Necessary and sufficient conditions for the finite-range well (2 − 3r)² to bind

In the continuum in three dimensions, H = −∇² − g v(r) (ħ = 1, mass ½), with v(r) = (2 − 3r)² for r < 1 and v = 0 beyond. For angular momenta ℓ = 0, 1, 3, 5, 6, 7 and 10, bound the coupling at which the first bound state appears.

Bounds and their coefficients are rounded outwards (lower bounds down, sufficient couplings up). The table of lower bounds and the errors come from the printed numbers.

With t = ln r and λ = ℓ + ½, a sector binds exactly when some w(t), which stands for √r times the radial function, has ∫(w′² + λ²w²) dt < g∫q w² dt, where q = r²v. Hölder's inequality and the sharp Sobolev inequality on the line then require g^p I(p) ≥ C(2λ)^(2p−1), with I(p) = ∫q^p dt and C = p^p Γ(p)²/((p − 1)^(p−1) Γ(2p)) (Glaser–Martin–Grosse–Thirring). p = 1 is Bargmann's condition.

I(1) = ∫₀¹ [4r − 12r² + 9r³] dr = 2 − 4 + 9/4 = 1/4 = 0.25, so g ≥ 8λ
I(2) = ∫₀¹ [16r³ − 96r⁴ + 216r⁵ − 216r⁶ + 81r⁷] dr = 4 − 96/5 + 36 − 216/7 + 81/8 = 19/280 ≈ 0.0678571, so g ≥ 8.8654λ^(3/2)
I(3) = ∫₀¹ [64r⁵ − 576r⁶ + 2160r⁷ − 4320r⁸ + 4860r⁹ − 2916r¹⁰ + 729r¹¹] dr = 32/3 − 576/7 + 270 − 480 + 486 − 2916/11 + 243/4 = 37/924 ≈ 0.0400433, so g ≥ 5.6441λ^(5/3)
I(4) = ∫₀¹ [256r⁷ − 3072r⁸ + 16128r⁹ − 48384r¹⁰ + 90720r¹¹ − 108864r¹² + 81648r¹³ − 34992r¹⁴ + 6561r¹⁵] dr = 32 − 1024/3 + 8064/5 − 48384/11 + 7560 − 108864/13 + 5832 − 11664/5 + 6561/16 = 205/6864 ≈ 0.0298660, so g ≥ 4.1275λ^(7/4)
I(6) = 46769/2317848 ≈ 0.0201778, so g ≥ 2.8594λ^(11/6)
p → ∞ is Hardy's bound. q peaks at r = 1, and q ≤ 1 gives g ≥ λ².

The resulting lower bounds on g are:
ℓ | p = 1 | 2 | 3 | 4 | 6 | ∞
0 | 4.00 | 3.13 | 1.77 | 1.22 | 0.802 | 0.250
1 | 12.0 | 16.2 | 11.0 | 8.39 | 6.01 | 2.25
3 | 28.0 | 58.0 | 45.5 | 36.9 | 28.4 | 12.2
5 | 44.0 | 114 | 96.7 | 81.5 | 65.1 | 30.2
6 | 52.0 | 146 | 127 | 109 | 88.4 | 42.2
7 | 60.0 | 182 | 162 | 140 | 114 | 56.2
10 | 84.0 | 301 | 284 | 252 | 213 | 110

Martin's s-wave condition is g² ∫v dr ∫r²v dr ≥ 1. Here ∫v dr = 4 − 6 + 3 = 1 and ∫r²v dr = 4/3 − 3 + 9/5 = 2/15 ≈ 0.133333, so g ≥ 2.73.

Any trial w gives a sufficient coupling, the left side's integral over the right's. Calogero's has a kink at r = R, and the Sobolev optimizers are smooth.
ℓ = 0: √min(r/R, R/r) with R = 0.89 gives 1/0.13973, or 7.16. √sech(ln(r/0.48)) gives (3π/8)/0.195496, or 6.03.
ℓ = 1: min(r/R, R/r)^(3/2) with R = 0.94 gives 3/0.093399, or 32.2. √sech(3 ln(r/0.88)) gives (9π/8)/0.113263, or 31.3.
ℓ = 3: min(r/R, R/r)^(7/2) with R = 0.95 gives 7/0.073399, or 95.4. √sech(7 ln(r/0.93)) gives (21π/8)/0.0932562, or 88.5.
ℓ = 5: min(r/R, R/r)^(11/2) with R = 0.95 gives 11/0.062860, or 175. √sech(11 ln(r/0.94)) gives (33π/8)/0.0841592, or 154.0.
ℓ = 6: min(r/R, R/r)^(13/2) with R = 0.95 gives 13/0.058681, or 222. √sech(13 ln(r/0.94)) gives (39π/8)/0.0801610, or 191.1.
ℓ = 7: min(r/R, R/r)^(15/2) with R = 0.96 gives 15/0.054864, or 274. √sech(15 ln(r/0.94)) gives (45π/8)/0.0763594, or 231.5.
ℓ = 10: min(r/R, R/r)^(21/2) with R = 0.96 gives 21/0.046435, or 453. sech(21 ln(r/0.94)/2) gives 28/0.0753276, or 371.8.

A validated node count gives the true thresholds, and relative errors are measured from the middle of its interval. The table has them for the better upper bound and for the best finite p above. Its last columns share out the latter's loss, unless that is negligible, between the two inequalities, in the true state (uncertified).
ℓ | between | upper bound's error | p | its error | Hölder's share | Sobolev's
0 | 5.890 and 5.891 | 2.4% | 1 | 32% | 40% | 60%
1 | 27.87 and 27.88 | 12% | 2 | 42% | 85% | 15%
3 | 86.10 and 86.11 | 2.8% | 2 | 33% | 86% | 14%
5 | 152.32 and 152.33 | 1.1% | 2 | 25% | 89% | 11%
6 | 189.41 and 189.42 | 0.89% | 2 | 23% | 90% | 10%
7 | 229.22 and 229.23 | 0.99% | 2 | 21% | 91% | 9%
10 | 364.83 and 364.84 | 1.9% | 2 | 17% | 94% | 6%